Closing an energy window from both sides: 9 electrons in 7 orbitals of the radical [C]1=CS1 with its C2–S bond stretched to 2.10 Å

The radical C₂HS (SMILES [C]1=CS1, with its heavy atoms numbered from the left), with its C2–S bond stretched from 1.74 to 2.10 Å. It lies in the xy plane. Bond lengths in Å: C1–C2 1.27; C1–S 1.78. We keep 9 electrons in 7 localized ROHF/6-31G orbitals of the doublet, and freeze the other 20. Filled in the mean field: 1 = s(S), 2 = πz(C1–C2–S), 3 = sp(C1), 4 = p(S). Half filled: 5 = πz*(C2–S). Empty: 6 = πz*(C1–C2), 7 = σ*(C1–S).

H = Σ h_pq E_pq + ½ Σ (pq|rs)(E_pq E_rs − δ_qr E_ps), where E_pq = a_p†a_q + b_p†b_q, and a and b annihilate up and down electrons. Our bounds are for this finite model, defined by these rounded integrals, with h_pq = h_qp, (pq|rs) = (qp|rs) = (rs|pq) and all others zero. Repulsion integrals under 8 were replaced by their mean field. All energies are in millihartree.
h11 = −3512, h22 = −2923, h33 = −2994, h44 = −3161, h55 = −3029, h66 = −2668, h77 = −2951, h13 = −17, h14 = 24, h17 = 146, h25 = 170, h26 = −191, h34 = 119, h37 = −115, h47 = 9, h56 = −104
(11|11) = 555, (11|22) = 251, (11|33) = 223, (11|44) = 455, (11|55) = 445, (11|66) = 231, (11|77) = 365, (22|22) = 422, (22|33) = 365, (22|44) = 278, (22|55) = 296, (22|66) = 437, (22|77) = 357, (33|33) = 610, (33|44) = 257, (33|55) = 252, (33|66) = 476, (33|77) = 441, (44|44) = 454, (44|55) = 394, (44|66) = 266, (44|77) = 365, (55|55) = 429, (55|66) = 277, (55|77) = 354, (66|66) = 516, (66|77) = 416, (77|77) = 505
(12|12) = 11, (14|14) = 87, (15|15) = 88, (17|17) = 44, (23|23) = 23, (25|25) = 59, (26|26) = 114, (27|27) = 10, (36|36) = 62, (37|37) = 42, (45|45) = 21, (47|47) = 24, (56|56) = 23, (57|57) = 15, (67|67) = 20
(11|17) = 29, (11|25) = −85, (11|37) = 15, (11|47) = 31, (11|56) = 34, (22|17) = −33, (22|25) = 59, (22|26) = −12, (22|34) = −12, (22|37) = 8, (22|47) = −21, (22|56) = −25, (33|14) = −12, (33|17) = −43, (33|25) = 36, (33|26) = 115, (33|37) = 14, (33|47) = −32, (33|56) = 20, (44|17) = −16, (44|25) = −56, (44|37) = 20, (44|47) = 22, (44|56) = 20, (55|17) = −13, (55|25) = −59, (55|26) = −8, (55|37) = 14, (55|47) = 16, (55|56) = 19, (66|17) = −41, (66|25) = 67, (66|26) = 50, (66|34) = −10, (66|37) = 18, (66|47) = −31, (66|56) = −10, (77|17) = −41, (77|25) = −12, (77|26) = 79, (77|34) = −8, (77|37) = 34, (77|47) = −14, (77|56) = 25
(12|15) = −30, (14|17) = 14, (14|26) = −11, (14|47) = −15, (15|16) = 13, (15|36) = −9, (15|57) = −15, (17|26) = −12, (23|36) = 34, (23|67) = 9, (24|45) = −8, (25|26) = −20, (25|47) = −15, (25|56) = −26, (26|37) = 10, (26|56) = 41, (27|36) = 8, (27|67) = 11, (34|37) = −10, (36|67) = 16

We want a narrow window on the energy E of the lowest doublet. Is the lower bound or the trial state more at fault? The variational 2-RDM (two-electron reduced density matrix) lower bound, or bootstrap, is a semidefinite program. Its unknowns are the one- and two-body moments (expectation values), and it minimizes ⟨H⟩ under conditions that the true state meets. The moments that it finds, the minimizer, need not be those of any state. They can be taken real, and averaged over spin rotations and the changes of orbitals' signs that leave H unchanged. For an open shell, averaging over rotations makes the program smaller but the bound weaker. We start with the sum rules ⟨N⟩ = 9, ⟨E_pq N⟩ = 9⟨E_pq⟩ and ⟨S²⟩ = ¾, and with ⟨O†O⟩ ≥ 0 for every O that removes two electrons (the P condition), adds two (Q) or moves one (G). At each step we try further conditions, going on to larger ones, up to a limit, if none gains much. We shortlist them by their results, and from that list keep the cheapest that gains at least half as much as the best. We then try some larger trial states, and take the smallest that would gain more than that condition did. As if full CI were out of reach, we allow at most 416 coefficients.

For orbital 1, say, α1 = a1†a1, β1 = b1†b1, α1′ = 1 − α1, n1 = E11, m1 = 2 − n1, q1 = n1 − 1, S1 is its spin, and z1, s1 and d1 project on zero, single and double occupation. A configuration lists the number of electrons in each orbital. The upper bound comes from a cheap configuration-interaction (CI) trial state, here CI in the configurations 2222100, 2022120, 2202120, 2122110, 2122020, 2202102, 0222102, 2121201 and 2022210, at −16517.811. Its main configurations, with their weights rounded down, are 2222100 96.0%, 2022120 1.8%, 2122110 0.82%, 2202120 0.49%, 2122020 0.35%, 2202102 0.14%. We start from the minimizer's likeliest configuration, and add others, now and later, in order of their gains in perturbation theory. Numbers are computed in floating point unless they are called proved. Proved bounds are rounded outwards. Unproved energies and gains can be off by 1 in their last digit, as we round them so that they add up. Working uses the printed numbers, an expectation value given without working uses the unrounded moments, and a 0 may be a small number rounded.

Step 1. P, Q and G give −16531.433, which leaves a gap of 13.622. We show a few of the moments, rounded, in units of 10⁻⁴. We mostly pick ones that differ a lot from the trial state's, or that a test below depends on.
moment | meaning | trial state | minimizer
d7 | σ*(C1–S) doubly occupied | 19 | 91
q5 | excess electrons in πz*(C2–S) | −10 | 4046
s5 | πz*(C2–S) singly occupied | 9940 | 5904
S2·S4 | spin correlation of πz(C1–C2–S) and p(S) | 0 | 60
S4·S6 | spin correlation of p(S) and πz*(C1–C2) | 0 | 59
S4·S7 | spin correlation of p(S) and σ*(C1–S) | −10 | −99
E43 | an electron from sp(C1) to p(S) | 0 | −1789
Against the trial state, the minimizer changes the terms of H that move no electrons by +59.17. Among the others, it saves most on moving an electron from sp(C1) to p(S) (−33.96).

Erdahl's T1 condition is ⟨O†O + OO†⟩ ≥ 0 for any sum O of products of three annihilators. The three-body terms cancel. T2 is like T1, but for products of a creator followed by two annihilators. The negative eigenvalues of the whole T1 matrix, over spin orbitals, add up to −2137 in those units, with most weight on products of the orbitals 347 (14%), 236 (10%), 256 (8%) and 246 (6%). Those of T2 add up to −10304, led by 6†26 (5%), 6†27 (4%), 3†26 (3%) and 6†36 (3%).

To find the numbered tests, we scan thousands of simple inequalities at the minimizer, and pick a few that it breaks, favouring short ones with a large estimated gain.

(1) X = α4′ + β7 − α7 takes integer values, so X(X − 1) ≥ 0.
⟨½X(X − 1)⟩ = ⟨α7 − α4′α7 + α4′β7 − α7β7⟩ = 113 − 80 + 14 − 91 = −44, which is impossible. The trial state gives 0.

(2) Let T = S4 + S7, the spin of p(S) and σ*(C1–S), and R = S − T. They must couple to spin ½, so T·S = ½(S² + T² − R²) is 0 if T² = 0, and otherwise has these ranges: T² = ¾, −¼ to ¾; T² = 2, −½ to 1. So T² − T·S ≥ 0.
⟨T·R⟩ = ⟨S1·S4 + S2·S4 + S3·S4 + S4·S5 + S4·S6 + S1·S7 + S2·S7 + S3·S7 + S5·S7 + S6·S7⟩ = −2 + 60 + (−8) + 12 + 59 + (−4) + 11 + 1 + 2 + 1 = 132
With T·S = T² + T·R, ⟨T² − T·S⟩ = ⟨−T·R⟩ = −132, which is impossible. The trial state gives 0.

Braces limit O to some orbitals. Three sets in braces give the orbitals for each of O's three factors. Doublet or quartet limits O to that spin. We can ask that a few orbitals have a positive reduced density matrix, with only the electron numbers and spins that the other orbitals can complete. Its higher moments are new unknowns, shared with any other condition on those orbitals.
A condition's cost is its number of Lagrange multipliers: one for an equation or inequality, and r(r + 1)/2 for each spin block with r rows, which makes 3724 for P, Q and G. Its least eigenvalue is that of its matrix at the current minimizer, in the moments' units, with a row for each distinct product of operators. Its gain is the rise in the bound when we add it and solve again. A density matrix has a row for each allowed state. Higher moments are chosen to make the least eigenvalue as large as possible, even where kept conditions share them.
To search for good orbitals for a type of condition, we estimate the gains of many choices, solve with up to three of the most promising, and list the best. Other candidates may just take the orbitals of a numbered test. In all we solve with 15 conditions, and list 8.
condition | cost | least eigenvalue | gain
(2) alone | 1 | – | 0.445
density matrix of {4,7} | 15 | −11 | 0.536
(2) for every choice of orbitals | 21 | – | 0.498
(1) for every choice of orbitals | 42 | – | 0.620
density matrix of {2,5,6} | 104 | −5.9 | 2.099
T1 on {2,3,5,6} | 220 | −73 | 2.453
T2 on {2,5,6}†{2,5}{2,6} | 276 | −65 | 0.924
doublet T2 on {2,4,6}†{6}{2,3,4,7} | 300 | −124 | 0.669
We keep the density matrix of {2,5,6}, and the gap falls to 11.523.

We can also lower the upper bound. The trial state has 11 coefficients, one for each spin-adapted configuration, and we try some with more.
trial state | coefficients | fall in energy
the same CI with 2112111, 2220102, 1222101 and 1122111 added | 24 | 1.598
CISD (up to two electrons moved from 2222100) | 141 | 2.213
multireference CISD (up to two electrons moved from 2222100 or 2022120) | 221 | 2.452
CISDT (up to three electrons moved from 2222100) | 345 | 2.436
We move to CISD (up to two electrons moved from 2222100), at −16520.024, and the gap falls to 9.310.

Step 2.
moment | meaning | trial state | minimizer
d7 | σ*(C1–S) doubly occupied | 24 | 88
q5 | excess electrons in πz*(C2–S) | −10 | 5341
s5 | πz*(C2–S) singly occupied | 9936 | 4579
m3n7 | holes in sp(C1) times electrons in σ*(C1–S) | 68 | 405
E43 | an electron from sp(C1) to p(S) | −19 | −2340

The negative eigenvalues of T1 add up to −1809, led by 347 (12%), 236 (9%), 357 (6%) and 137 (5%). Those of T2 add up to −8572, led by 6†27 (4%), 6†37 (3%), 2†36 (3%) and 7†37 (3%).

(3) X = α3′ + α4′ − α7 takes integer values, so X(X − 1) ≥ 0.
⟨½X(X − 1)⟩ = ⟨α7 + α3′α4′ − α3′α7 − α4′α7⟩ = 113 + 25 − 101 − 78 = −41, which is impossible. The trial state gives 9.8.

(4) W = 2 S4·S7 − S2·S7 vanishes unless σ*(C1–S) has an unpaired electron. If only orbital 4 has one too, W ≥ −3/2, and if only 2 has, W ≥ −¼. If both have, W is ¼ in the quartet and −¼ ± ½√7 in the doublets. So, rounding down, W ≥ −(13/8) s7.
⟨(13/8) s7 + 2 S4·S7 − S2·S7⟩ = (13/8)(48) + 2(−102) − 10 = −136, which is impossible. The trial state gives 25.

We solve with 12 conditions, and list 7.
condition | cost | least eigenvalue | gain
T1 on {3,4,7} | 37 | −41 | 0.471
density matrix of {2,4,7} | 104 | −2.9 | 0.583
density matrix of {3,4,7} | 104 | −3.5 | 0.943
(4) for every choice of orbitals | 210 | – | 0.547
T1 on {2,3,5,6} | 220 | −77 | 1.558
T2 on {3,4,7}†{3,4}{3,7} | 276 | −50 | 0.787
T2 on {3,4,7} | 423 | −50 | 0.787
We keep the density matrix of {3,4,7}, and the gap falls to 8.367.

trial state | coefficients | fall in energy
the same CI with 2002122, 2021211 and 2102112 added | 146 | 0.156
multireference CISD (up to two electrons moved from 2222100 or 2022120) | 221 | 0.239
multireference CISD (up to two electrons moved from 2222100, 2022120 or 2122110) | 269 | 0.304
CISDT (up to three electrons moved from 2222100) | 345 | 0.223
The condition gained more, so the trial state stays.

Step 3.
moment | meaning | trial state | minimizer
q5 | excess electrons in πz*(C2–S) | −10 | 5015
s5 | πz*(C2–S) singly occupied | 9936 | 4903
m3n7 | holes in sp(C1) times electrons in σ*(C1–S) | 68 | 371
S3·S6 | spin correlation of sp(C1) and πz*(C1–C2) | −2 | 44
E43 | an electron from sp(C1) to p(S) | −19 | −2206
Against the trial state, the minimizer changes the terms of H that move no electrons by +64.15. Among the others, it saves most on moving an electron from sp(C1) to p(S) (−41.61).

The negative eigenvalues of T1 add up to −1617, led by 236 (12%), 347 (7%), 266 (6%) and 356 (5%). Those of T2 add up to −7481, led by 6†27 (5%), 6†26 (4%), 6†36 (3%) and 2†36 (3%).

(5) Let T = S2 + S5 + S6, the spin of πz(C1–C2–S), πz*(C2–S) and πz*(C1–C2), and R = S − T. They must couple to spin ½, so T·S = ½(S² + T² − R²) is 0 if T² = 0, and otherwise has these ranges: T² = ¾, −¼ to ¾; T² = 2, −½ to 1; T² = 15/4, −¾ to 5/4. So T² − T·S ≥ 0.
⟨T·R⟩ = ⟨S1·S2 + S2·S3 + S2·S4 + S2·S7 + S1·S5 + S3·S5 + S4·S5 + S5·S7 + S1·S6 + S3·S6 + S4·S6 + S6·S7⟩ = −6 + (−73) + 15 + 15 + (−8) + 23 + 2 + 11 + (−5) + 44 + 24 + (−8) = 34
With T·S = T² + T·R, ⟨T² − T·S⟩ = ⟨−T·R⟩ = −34, which is impossible. The trial state gives 18.4. Mixing in 34/52.4 ≈ 65% of the trial state would repair it, so alone it can close at most that much of the gap.

(6) X = α1′ + α3′ + α4′ − α7 takes integer values, so X(X − 1) ≥ 0.
⟨½X(X − 1)⟩ = ⟨α7 + α1′α3′ + α1′α4′ − α1′α7 + α3′α4′ − α3′α7 − α4′α7⟩ = 116 + 15 + 1 − 25 + 26 − 90 − 52 = −9, which is impossible. The trial state gives 4.2. So alone it can close at most 9/13.2 ≈ 68% of the gap.

We solve with 14 conditions, and list 7.
condition | cost | least eigenvalue | gain
(5) alone | 1 | – | 0.133
(6) alone | 1 | – | 0.152
(5) for every choice of orbitals | 35 | – | 0.178
T2 on {2,5,6}†{6}{3,4,7} | 216 | −87 | 0.330
T1 on {2,3,5,6} | 220 | −59 | 1.465
T2 on {3,6,7} | 423 | −37 | 0.062
density matrix of {2,3,5,6} | 847 | −1.8 | 2.853
We keep T1 on {2,3,5,6}, and the gap falls to 6.902.

trial state | coefficients | fall in energy
the same CI with 2002122, 2021211, 2102112, 1022121, 0022122, 0122112, 2102202 and 2020122 added | 153 | 0.247
multireference CISD (up to two electrons moved from 2222100 or 2022120) | 221 | 0.239
multireference CISD (up to two electrons moved from 2222100, 2022120 or 2122110) | 269 | 0.304
CI with at most three singly occupied orbitals | 385 | −0.467
The condition gained more, so the trial state stays.

Step 4.
moment | meaning | trial state | minimizer
m4 | holes in p(S) | 22 | 3034
q5 | excess electrons in πz*(C2–S) | −10 | 3998
s5 | πz*(C2–S) singly occupied | 9936 | 5923
E43 | an electron from sp(C1) to p(S) | −19 | −1795
E62 | an electron from πz(C1–C2–S) to πz*(C1–C2) | 321 | 597

The negative eigenvalues of T1 add up to −1044, led by 347 (11%), 236 (10%), 367 (6%) and 237 (6%). Those of T2 add up to −5636, led by 6†27 (4%), 2†36 (3%), 6†37 (3%) and 2†37 (3%).

We solve with 19 conditions, and list 9. From a long list like this one we also drop some at random, but never the best of all.
condition | cost | least eigenvalue | gain
T2 on {1,4,7} | 423 | −3.2 | 0.030
quartet T1 | 630 | −24 | 0.181
T2 on {2,3,5,6}†{7}{2,3,4,6,7} | 802 | −32 | 0.160
density matrix of {2,3,5,6} | 847 | −0.90 | 1.388
T1 on {2,3,4,6,7} | 875 | −35 | 0.474
T2 on {2,4,6,7}†{6,7}{2,3,4,6} | 2236 | −50 | 0.216
T1 on {6,7}{2,3,5,6,7}{1,2,3,4,5,7} | 2356 | −62 | 1.060
T1 on {2,3,4,5,6,7} | 2695 | −65 | 1.432
all of T1 | 6958 | −69 | 2.145
We keep the density matrix of {2,3,5,6}, and the gap falls to 5.514.

trial state | coefficients | fall in energy
the same CI with 2002122, 2021211 and 2102112 added | 146 | 0.156
the same CI with 2002122, 2021211, 2102112, 1022121, 0022122, 0122112, 2102202 and 2020122 added | 153 | 0.247
multireference CISD (up to two electrons moved from 2222100 or 2022120) | 221 | 0.239
multireference CISD (up to two electrons moved from 2222100, 2022120 or 2122110) | 269 | 0.304
The condition gained more, so the trial state stays.

Step 5. The unit is now 10⁻⁵.
moment | meaning | trial state | minimizer
q5 | excess electrons in πz*(C2–S) | −100 | 34267
s5 | πz*(C2–S) singly occupied | 99360 | 64983
z1 | s(S) empty | 51 | 198
E43 | an electron from sp(C1) to p(S) | −193 | −15396
E51E75 | electrons from s(S) to πz*(C2–S) and from πz*(C2–S) to σ*(C1–S) | 2643 | 6005
Against the trial state, the minimizer changes the terms of H that move no electrons by +44.85. Among the others, it saves most on moving an electron from sp(C1) to p(S) (−28.82).

The negative eigenvalues of T1 add up to −7292, led by 347 (14%), 367 (8%), 137 (8%) and 236 (7%). Those of T2 add up to −38929, led by 6†37 (3%), 6†27 (3%), 3†17 (3%) and 7†37 (3%).

(7) This tests the amplitude for moving an electron from s(S) to σ*(C1–S) with the T2 operators u = b1†a1a7 and v = b5†a1a5, writing (u,v) for ⟨u†v + vu†⟩.
(u,u) = ⟨α1β1′α7 + α1′β1α7′⟩ = ⟨α1′ − α1′β1′ − α1′α7 + β1′α7⟩ = 258 − 198 − 245 + 194 = 9
(v,v) = ⟨α1α5β5′ + α1′α5′β5⟩ = ⟨α5 − α1′α5 + α1′β5 − α5β5⟩ = 67133 − 241 + 185 − 34642 = 32435
(u,v) = ⟨−a7†b5†b1a5⟩ = −1383
For O = 20u + v, (O,O) = 400(9) + 32435 + 40(−1383) = −19285, which is impossible. The trial state gives 31963.

condition | cost | least eigenvalue | gain
(7) for every choice of orbitals | 210 | – | 0.041
quartet T1 | 630 | −213 | 0.156
doublet T2 on {2,4,6,7}†{6,7}{2,3,4,6} | 1830 | −317 | 0.104
all of T1 | 6958 | −471 | 1.462
T2 on {2,3,4,6,7} | 9150 | −566 | 0.540
We keep all of T1, and the gap falls to 4.052.

trial state | coefficients | fall in energy
the same CI with 2002122, 2021211 and 2102112 added | 146 | 0.156
the same CI with 2002122, 2021211, 2102112, 1022121, 0022122, 0122112, 2102202 and 2020122 added | 153 | 0.247
multireference CISD (up to two electrons moved from 2222100 or 2022120) | 221 | 0.239
multireference CISD (up to two electrons moved from 2222100, 2022120 or 2122110) | 269 | 0.304
The condition gained more, so the trial state stays.

Step 6.
moment | meaning | trial state | minimizer
d7 | σ*(C1–S) doubly occupied | 241 | 515
q5 | excess electrons in πz*(C2–S) | −100 | 25148
s5 | πz*(C2–S) singly occupied | 99360 | 74119
S4·S7 | spin correlation of p(S) and σ*(C1–S) | −96 | −334
E43 | an electron from sp(C1) to p(S) | −193 | −11509

The whole T1 matrix has hardly any negative part. The negative eigenvalues of T2 add up to −13531, led by 3†17 (5%), 1†16 (4%), 1†13 (4%) and 1†17 (3%).

(8) This tests the spins and occupations of s(S), p(S) and σ*(C1–S) with the T2 operators u = b7†a4a7, v = b1†a1a4 and w = b6†a4a6.
(u,u) = ⟨α4α7β7′ + α4′α7′β7⟩ = ⟨α7 − α4′α7 + α4′β7 − α7β7⟩ = 749 − 426 + 203 − 515 = 11
(v,v) = ⟨α1β1′α4 + α1′β1α4′⟩ = ⟨β1′ − α1′β1′ + α1′α4′ − β1′α4′⟩ = 202 − 164 + 5 − 14 = 29
(w,w) = ⟨α4α6β6′ + α4′α6′β6⟩ = ⟨α6 − α4′α6 + α4′β6 − α6β6⟩ = 4008 − 383 + 481 − 3184 = 922
(u,v) = ⟨a1†b7†b1a7⟩ = 38
(u,w) = ⟨−a6†b7†b6a7⟩ = −86
(v,w) = ⟨a1†b6†b1a6⟩ = 25
For O = 8u − 6v + w, (O,O) = 64(11) + 36(29) + 922 − 96(38) + 16(−86) − 12(25) = −2654, which is impossible. The trial state gives 5871.

T2′ extends T2 by letting each of its two squares add its own single annihilators, on any of the same orbitals, to O.
We solve with 11 conditions, and list 9.
condition | cost | least eigenvalue | gain
(8) with any coefficients | 6 | −26 | 0.036
T2 on {1,6,7}†{4}{1,6,7} | 216 | −31 | 0.047
quartet T1 | 630 | 0 | 0.000
density matrices of {1,3,5,7} and {1,4,5,7} | 1694 | −3.2 | 0.599
doublet T2 on {1,2,3,4,5}†{1,2}{2,3,6,7} | 2850 | −50 | 0.020
T2 on {1,3,5,6,7} | 9150 | −111 | 0.238
T2 on {2,3,4,6,7} | 9150 | −84 | 0.081
T2′ on {1,2,3,4,5,6}†{4,6,7}{3,5,6,7} | 10530 | −482 | 1.530
T2 on {1,2,3,4,6,7} | 27531 | −161 | 0.476
The last addition has cut the gain of quartet T1 from 0.156 to 0.000. We keep T2′ on {1,2,3,4,5,6}†{4,6,7}{3,5,6,7}, and the gap falls to 2.522.

trial state | coefficients | fall in energy
the same CI with 2002122, 2021211, 2102112, 1022121, 0022122, 0122112, 2102202 and 2020122 added | 153 | 0.247
multireference CISD (up to two electrons moved from 2222100 or 2022120) | 221 | 0.239
multireference CISD (up to two electrons moved from 2222100, 2022120 or 2122110) | 269 | 0.304
CISDT (up to three electrons moved from 2222100) | 345 | 0.223
The condition gained more, so the trial state stays.

We stop here, at our limit of six steps.

These six additions cost 18763. Leaving out each addition in turn would lose 0.000, 0.282, 0.000, 0.490, 0.365 and 1.530. So T1 on {2,3,5,6}, for one, could now be dropped. For comparison, with the last trial state, P, Q and G would leave 6.272 with all of T1 at a cost of 6958, or 0.874 with all of T2′ at a cost of 74781.

For the member of the multiplet with Sz = S, which S₊ annihilates, instead of the average over rotations, P, Q and G alone would cost 10675 and leave an energy gap of 6.240.

For the conditions that we kept, the Lagrange multipliers write H as a constant plus terms with nonnegative expectation values (a sum-of-squares certificate, too long to print). Rounding them and the trial state, checking in exact arithmetic and rounding the result outwards proves −16522.547 ≤ E ≤ −16520.023.
Evaluating the certificate in the trial state shows where the remaining gap is, rounded so as to add up: 0.127 in P, 0.456 in Q, 0.482 in G, 0.019 in the density matrix of {2,5,6}, 0.174 in the density matrix of {3,4,7}, 0.283 in the density matrix of {2,3,5,6}, 0.457 in all of T1 and 0.524 in T2′ on {1,2,3,4,5,6}†{4,6,7}{3,5,6,7}. The other condition has under 0.001. Full CI, which is affordable here, gives −16520.417, so 0.393 of the gap is the trial state's own error.